Laser alignment of singlet GeBr₂ at 20 GW/cm²

Treat singlet GeBr₂ as a rigid rotor with polarizabilities 16.06, 11.59 and 8.54 Å³ along its principal axes of inertia a, b and c (B3LYP/def2-TZVPPD), in a linearly polarized, nonresonant laser. With no angular momentum about the polarization, a state is a function of the polarization's direction n = (x, y, z) in that frame. In GHz, with L = −i n×∇ on the unit sphere, rounded rotational constants, a coupling of 0.3163 per Å³·GW/cm² and an isotropic shift dropped,

H = 4.52 L_x² + 0.943 L_y² + 0.78 L_z² − 47.6x² − 19.3y².

Ignoring nuclear spin, bound the ground level E, the distance δ to the lowest level that is odd under n → −n, and the alignment ⟨x²⟩. All claims are about this model, not about experiment.

Bounds, including derived ones, are rounded outwards (lower ones down, upper ones up). Percentages come from the printed numbers.

Write X = x², Y = y² and Z = z², so that X + Y + Z = 1. Since ‖(iL_x − w·yz)ψ‖² ≥ 0, L_x² ≥ w(Z − Y) − w²YZ for any real w, and cyclically for the other axes. The choices w = (−0.7, 6.38, −5.66) give

4.52 L_x² ≥ −3.164(Z − Y) − 2.2148YZ,
0.943 L_y² ≥ 6.01634(X − Z) − 38.3842492ZX,
0.78 L_z² ≥ −4.4148(Y − X) − 24.987768XY,

so H ≥ U ≈ −37.1689X − 20.5508Y − 9.1803Z − 2.2148YZ − 38.3842ZX − 24.9878XY. A quadratic on a triangle is lowest at a corner, or at a stationary point of an edge or of the inside. The corners give −37.1689, −20.5508 and −9.1803, and the stationary points −37.8727 at (0.865, 0, 0.135), −37.8697 at (0.833, 0.167, 0) and −37.8758 at (0.85, 0.07, 0.08). Hence E ≥ −37.876, where the potential alone gives −47.6.

The table shows what each square is worth, with the other w's optimized again. If the w's add to zero, U is the local energy of the exponential of a quadratic form, as in Barta's method. Slack is the distance to the best upper bound below, −37.092205991, relative to the zero-point energy 10.5.

choice | bound | slack
all three free | −37.876 | 7.5%
sum zero: (−0.71, 6.4, −5.69) | −37.877 | 7.5%
without 4.52 L_x² | −37.923 | 7.9%
without 0.943 L_y² | −41.88 | 46%
without 0.78 L_z² | −40.40 | 32%

Here the third free parameter gains almost nothing over Barta's form.

From above, |x|⁵ has ⟨x²⟩ = 11/13 and energy 1.723·25/9 − 47.6·11/13 − 19.3/13, so E ≤ −36.975, too high by 1.1% of the zero-point energy. To converge, keep the spherical harmonics of one parity up to degree J (Ritz's upper bound), and among the rest replace the potential by −47.6. That lowers H and leaves only degree J + 2 coupled, while higher degrees lie above 0.78(J + 4)(J + 5) − 47.6.

J (even, odd) | E | odd level | δ | time
0, 1 | [−48, −22] | [−45, −30] | [−23, 18] | 10 ms
2, 3 | [−40.7, −34.7] | [−38.1, −36.3] | [−3.4, 4.4] | 10 ms
4, 5 | [−37.25, −36.89] | [−37.111, −37.050] | [−0.23, 0.20] | 10 ms
6, 7 | [−37.0946, −37.0858] | [−37.0904, −37.0893] | [−0.0046, 0.0053] | 20 ms
8, 9 | [−37.09223, −37.09212] | [−37.0901608, −37.0901517] | [0.00195, 0.00208] | 20 ms
10, 11 | [−37.09220609, −37.09220542] | [−37.090159301, −37.090159256] | [0.00204611, 0.00204684] | 40 ms
12, 13 | [−37.092205995, −37.092205991] | [−37.090159296, −37.090159293] | [0.00204669, 0.00204671] | 60 ms

This passes the three squares at J = 4. Without the laser δ would be 1.723, so it is now 0.0012 of that. E is concave in the coefficient 47.6 of −x², with slope −⟨x²⟩. It is at least −36.66901 at 47.1 and −37.51595 at 48.1, and at most −37.0922 midway. So (−36.66901 + 37.0922)/0.5 ≤ ⟨x²⟩ ≤ (−37.0922 + 37.51595)/0.5, and the a axis of singlet GeBr₂ has 0.8463 ≤ ⟨x²⟩ ≤ 0.8475. The last Ritz state has means (0.847, 0.081, 0.072) for (X, Y, Z), uncertified.

Gaps and ratios use the printed bounds unless stated. Intermediate decimals and uncertified values are each rounded from full precision.